112 electrons in a three-dimensional parabolic dot

N = 112 electrons have H = Σ½(pᵢ² + rᵢ²) + ΣV(rᵢⱼ) on ℝ³, in oscillator units, with V = 10/r for each of 6216 pair distances r. This is Hooke's atom with ω = 1/100 in atomic units. E is the ground-state energy.

Bounds are rounded outwards (lower ones down, upper ones up). Gaps come from the printed numbers.

Filling shells gives 2 × 1.5 + 6 × 2.5 + 12 × 3.5 + 20 × 4.5 + 30 × 5.5 + 42 × 6.5 = 588 for V = 0, of which 586.5 is internal. Keeping fractions x of the internal kinetic energy and y of the trap leaves 586.5√(xy).

Tangent: convexity in r² gives 1/r ≥ 3/(2 × 10.4) − r²/(2 × 10.4³). Over 6216 pairs that uses 112 × 10/10.4³ = 0.995676 of the trap, so E ≥ 1.5 + 586.5√0.004324 + 93240/10.4, at least 9005.45.

Pairs: give them 0.8 of the kinetic energy and 0.99 of the trap, as 1.6p²/112 + 0.99r²/224 + 10/r each. Its levels are certified to be at least 1.4533 if even and 1.4536 if odd, and the Young diagram [2⁵⁶] allows the most even pairs, (6216 − 3024)/2 = 1596. So E ≥ 1.5 + 586.5√(0.2 × 0.01) + 1596 × 1.4533 + 4620 × 1.4536 ≥ 9062.82. Giving them everything, as Hall and Post do, yields 9077.46, which is better.

Onsager: centre a countercharge 112 on the centre of mass, ρ = 0, filling a ball of radius 10.4. Its potential is at least 168(1 − ρ²/324.48)/10.4, and its self-energy is 7526.4/10.4. Spreading each electron in a ball of radius 10.4/∛112 costs at most 0.9∛112/10.4. As field energy is positive, ΣV + 0.995676 × ½Σρᵢ² ≥ 10 × (1085.5385 − 46.7197) up to rounding, so E ≥ 1.5 + 586.5√0.004324 + 10388.1880, at least 10428.25.

From above, take the closed-shell determinant at internal frequency Ω. By relative quanta q, with 1/r in units of √(Ω/2π):
q | pairs | ⟨1/r⟩ | product
0 | 24311/128 | 2 | 379.859
1 | 68859/64 | 4/3 | 1434.563
2 | 60627/128 | 7/6 | 552.590
3 | 24465/16 | 1 | 1529.063
4 | 30975/64 | 11/12 | 443.652
5 | 39249/32 | 5/6 | 1022.109
6 | 19943/64 | 25/32 | 243.445
7 | 10017/16 | 35/48 | 456.504
8 | 15435/128 | 133/192 | 83.531
9 | 10395/64 | 21/32 | 106.589
10 | 2079/128 | 161/256 | 10.215
The sum is 6262.120, so the energy is 1.5 + 293.25(Ω + 1/Ω) + 24982.244√Ω, and Ω = 0.08 gives E ≤ 10756.64.

Relative to the shift 10756.64 − 588, the gaps are 17% for the tangent, 17% for pairs and 3.2% for Onsager, so 10428.25 ≤ E ≤ 10756.64.

For other N:
N | free | tangent point | tangent bound | radius | Onsager | Ω | upper
56 | 238 | 8.3 | 2818.58 | 8.3 | 3203.62 | 0.11 | 3355.16
111 | 581.5 | 10.4 | 8873.46 | 10.4 | 10268.93 | 0.08 | 10596.81
113 | 595.5 | 10.45 | 9143.51 | 10.45 | 10586.97 | 0.08 | 10918.85
224 | 1484 | 13.1 | 28688.91 | 13.1 | 33627.87 | 0.06 | 34431.24